The cost of spin 12 in I²¹⁺

In atomic units and in the continuum, 32 electrons around a fixed charge 53 have H = Σ (pᵢ²/2 − 53/rᵢ) + Σ 1/rᵢⱼ, with 496 pairs. E is the lowest energy, and E′ the lowest with 28 spins up and 4 down (total spin at least 12). Bound Δ = E′ − E.

Final and intermediate bounds are rounded outwards (lower ones down, upper ones up), with their coefficients rounded in the safe direction. Percentages come from the printed numbers.

1. Bare shells. Each spin has n² places at −2809/(2n²). Freely filled, the shells hold 2, 8, 18, 4. At spin 12 they hold 1, 4, 9, 14 up and 1, 3 down. Without repulsion,
E ≥ −(2809/2)·(2 + 8/4 + 18/9 + 4/16) = −70225/8 ≥ −8779,
E′ ≥ −(2809/2)·(2 + 7/4 + 9/9 + 14/16) = −126405/16 ≥ −7901.

2. Screened shells. Let v = δ/(e^(δr) − 1). Lowering the centrifugal 1/r² to v² + δv makes −53v solvable (Eckart), with levels −(53/n − nδ/2)²/2 for all ℓ < n. Once n²δ ≥ 106 a level counts as 0, which is higher. The two fillings give at least
S = −(53 − δ/2)² − 4(53/2 − δ)² − 9(53/3 − 3δ/2)² = −8427 + 742δ − 49δ²/2, if δ ≥ 53/8, which unbinds n = 4 and leaves 4 of the 32 at zero energy;
S′ = −(53 − δ/2)² − (7/2)(53/2 − δ)² − (9/2)(53/3 − 3δ/2)² − 7(53/4 − 2δ)² = −126405/16 + 848δ − 335δ²/8.
A cloud with potential Q(1/r − v) turns p²/2 − 53/r into Q/53 of the screened operator plus 1 − Q/53 of the bare one, and each is filled separately.

3. Onsager's inequality. The kernel (1 − e^(−μr))/r < 1/r is positive definite, and completing its square about a potential u(r)/r with u(0) = 0 gives Σ 1/rᵢⱼ ≥ Σ u(rᵢ)/rᵢ − ½∫(u′² + u″²/μ²)dr − 16μ. For u = Q(1 − rv) the integral term is Q²(δ + δ³/(5μ²))(15 − π²)/36, and (15 − π²)/36 < 1/7. Here and below, the rows show each energy's best Q from a scan of integers, and one other.
Q = 32, μ = 1.5δ: E ≥ (32/53)S − (21/53)·8779 − (1024/7 + 1024/(35·1.5²) + 32·1.5/2)δ ≥ −8567 + 264.7δ − 14.80δ², at least −7384 for δ = 8.9.
Q = 35, μ = 1.6δ: E ≥ (35/53)S − (18/53)·8779 − (1225/7 + 1225/(35·1.6²) + 32·1.6/2)δ ≥ −8547 + 275.7δ − 16.18δ², at least −7373 for δ = 8.5.
Q = 32, μ = 1.5δ: E′ ≥ (32/53)S′ − (21/53)·7901 − (1024/7 + 1024/(35·1.5²) + 32·1.5/2)δ ≥ −7901 + 328.7δ − 25.29δ², at least −6833 for δ = 6.5.
Q = 36, μ = 1.7δ: E′ ≥ (36/53)S′ − (17/53)·7901 − (1296/7 + 1296/(35·1.7²) + 32·1.7/2)δ ≥ −7901 + 350.8δ − 28.45δ², at least −6820 for δ = 6.2.

4. Trial states. For this bound, take the fillings 1s² 2p⁶ 2s² 3d¹⁰ 3s² 3p⁶ 4f⁴ and 1s² 2p⁶ 2s¹ 3d⁵ 3s¹ 3p³ 4f⁷ 4s¹ 4p³ 4d³, which needn't be the atom's own. Average over determinants and drop exchange. By Newton's theorem each pair repels by at most ⟨1/r⟩ of its later member, so each subshell sees a point charge Z* and can be hydrogenic. Within a nodeless one there is a further factor 1 − C(4n, 2n)/16ⁿ, at most 5/8 for 1s, 0.73 for 2p, 0.78 for 3d and 0.81 for 4f. Some combination of hydrogenic 3d and 4d is orthogonal to the 3d already chosen, and serves as 4d with energy at most −Z*²/32; likewise for 2s, 3s, 3p, 4s and 4p.
1s²: Z* = 53 − 5/16 = 52.6875, energy −2·52.6875²/2 ≤ −2775
2p⁶: Z* = 53 − 2 − 2.5·0.73 = 49.175, energy −6·49.175²/8 ≤ −1813
2s²: Z* = 53 − 8 − 0.5 = 44.5, energy −2·44.5²/8 ≤ −495
3d¹⁰: Z* = 53 − 10 − 4.5·0.78 = 39.49, energy −10·39.49²/18 ≤ −866
3s²: Z* = 53 − 20 − 0.5 = 32.5, energy −2·32.5²/18 ≤ −117
3p⁶: Z* = 53 − 22 − 2.5 = 28.5, energy −6·28.5²/18 ≤ −270
4f⁴: Z* = 53 − 28 − 1.5·0.81 = 23.785, energy −4·23.785²/32 ≤ −70
The sum gives E ≤ −6406.
1s²: Z* = 53 − 5/16 = 52.6875, energy −2·52.6875²/2 ≤ −2775
2p⁶: Z* = 53 − 2 − 2.5·0.73 = 49.175, energy −6·49.175²/8 ≤ −1813
2s¹ (1↑, 0↓): Z* = 53 − 8 = 45, energy −45²/8 ≤ −253
3d⁵ (5↑, 0↓): Z* = 53 − 9 − 2·0.78 = 42.44, energy −5·42.44²/18 ≤ −500
3s¹ (1↑, 0↓): Z* = 53 − 14 = 39, energy −39²/18 ≤ −84
3p³ (3↑, 0↓): Z* = 53 − 15 − 1 = 37, energy −3·37²/18 ≤ −228
4f⁷ (7↑, 0↓): Z* = 53 − 18 − 3·0.81 = 32.57, energy −7·32.57²/32 ≤ −232
4s¹ (1↑, 0↓): Z* = 53 − 25 = 28, energy −28²/32 ≤ −24
4p³ (3↑, 0↓): Z* = 53 − 26 − 1 = 26, energy −3·26²/32 ≤ −63
4d³ (3↑, 0↓): Z* = 53 − 29 − 1 = 23, energy −3·23²/32 ≤ −49
The sum gives E′ ≤ −6021.

Result: Δ ≥ 6406 − 6820 = −414 and Δ ≤ 7373 − 6021 = 1352. The first says less than the trivial Δ ≥ 0, so these bounds don't exclude spin 12 from the ground state. The interval from 0 to 1352 is 154% as wide as the bare value of Δ, which step 1 puts at 8779 − 7901 = 878. A numerical mean field gives −6727 and −6254, so Δ ≈ 473 (uncertified).

Second case. The cost of spin 11 in Lv⁸⁴⁺. 32 electrons around a fixed charge 116 have H = Σ (pᵢ²/2 − 116/rᵢ) + Σ 1/rᵢⱼ, with 496 pairs. E is the lowest energy, and E′ the lowest with 27 spins up and 5 down (total spin at least 11).

1. Bare shells. Each spin has n² places at −6728/n². Freely filled, the shells hold 2, 8, 18, 4. At spin 11 they hold 1, 4, 9, 13 up and 1, 4 down. Without repulsion,
E ≥ −6728·(2 + 8/4 + 18/9 + 4/16) = −42050,
E′ ≥ −6728·(2 + 8/4 + 9/9 + 13/16) = −78213/2 ≥ −39107.

2. Screened shells. The two fillings give at least
S = −(116 − δ/2)² − 4(58 − δ)² − 9(116/3 − 3δ/2)² = −40368 + 1624δ − 49δ²/2, if δ ≥ 29/2, which unbinds n = 4 and leaves 4 of the 32 at zero energy;
S′ = −(116 − δ/2)² − 4(58 − δ)² − (9/2)(116/3 − 3δ/2)² − (13/2)(29 − 2δ)² = −78213/2 + 1856δ − 323δ²/8.

3. Onsager's inequality. The kernel (1 − e^(−μr))/r < 1/r is positive definite, and completing its square about a potential u(r)/r with u(0) = 0 gives Σ 1/rᵢⱼ ≥ Σ u(rᵢ)/rᵢ − ½∫(u′² + u″²/μ²)dr − 16μ.
Q = 32, μ = 1.5δ: E ≥ (8/29)S − (21/29)·42050 − (1024/7 + 1024/(35·1.5²) + 32·1.5/2)δ ≥ −41586 + 264.7δ − 6.759δ², at least −38996 for δ = 20.
Q = 36, μ = 1.7δ: E ≥ (9/29)S − (20/29)·42050 − (1296/7 + 1296/(35·1.7²) + 32·1.7/2)δ ≥ −41528 + 278.8δ − 7.604δ², at least −38974 for δ = 18.
Q = 32, μ = 1.5δ: E′ ≥ (8/29)S′ − (21/29)·39107 − (1024/7 + 1024/(35·1.5²) + 32·1.5/2)δ ≥ −39107 + 328.7δ − 11.14δ², at least −36683 for δ = 15.
Q = 37, μ = 1.7δ: E′ ≥ (37/116)S′ − (79/116)·39107 − (1369/7 + 1369/(35·1.7²) + 32·1.7/2)δ ≥ −39107 + 355.6δ − 12.88δ², at least −36654 for δ = 14.

4. Trial states.
1s²: Z* = 116 − 5/16 = 115.6875, energy −2·115.6875²/2 ≤ −13383
2p⁶: Z* = 116 − 2 − 2.5·0.73 = 112.175, energy −6·112.175²/8 ≤ −9437
2s²: Z* = 116 − 8 − 0.5 = 107.5, energy −2·107.5²/8 ≤ −2889
3d¹⁰: Z* = 116 − 10 − 4.5·0.78 = 102.49, energy −10·102.49²/18 ≤ −5835
3s²: Z* = 116 − 20 − 0.5 = 95.5, energy −2·95.5²/18 ≤ −1013
3p⁶: Z* = 116 − 22 − 2.5 = 91.5, energy −6·91.5²/18 ≤ −2790
4f⁴: Z* = 116 − 28 − 1.5·0.81 = 86.785, energy −4·86.785²/32 ≤ −941
The sum gives E ≤ −36288.
1s²: Z* = 116 − 5/16 = 115.6875, energy −2·115.6875²/2 ≤ −13383
2p⁶: Z* = 116 − 2 − 2.5·0.73 = 112.175, energy −6·112.175²/8 ≤ −9437
2s²: Z* = 116 − 8 − 0.5 = 107.5, energy −2·107.5²/8 ≤ −2889
3d⁵ (5↑, 0↓): Z* = 116 − 10 − 2·0.78 = 104.44, energy −5·104.44²/18 ≤ −3029
3s¹ (1↑, 0↓): Z* = 116 − 15 = 101, energy −101²/18 ≤ −566
3p³ (3↑, 0↓): Z* = 116 − 16 − 1 = 99, energy −3·99²/18 ≤ −1633
4f⁷ (7↑, 0↓): Z* = 116 − 19 − 3·0.81 = 94.57, energy −7·94.57²/32 ≤ −1956
4s¹ (1↑, 0↓): Z* = 116 − 26 = 90, energy −90²/32 ≤ −253
4p³ (3↑, 0↓): Z* = 116 − 27 − 1 = 88, energy −3·88²/32 = −726
4d² (2↑, 0↓): Z* = 116 − 30 − 0.5 = 85.5, energy −2·85.5²/32 ≤ −456
The sum gives E′ ≤ −34328.

Result: Δ ≥ 36288 − 36654 = −366 and Δ ≤ 38974 − 34328 = 4646. The first says less than the trivial Δ ≥ 0, so these bounds don't exclude spin 11 from the ground state. The interval from 0 to 4646 is 158% as wide as the bare value of Δ, which step 1 puts at 42050 − 39107 = 2943. A numerical mean field gives −37242 and −35052, so Δ ≈ 2190 (uncertified).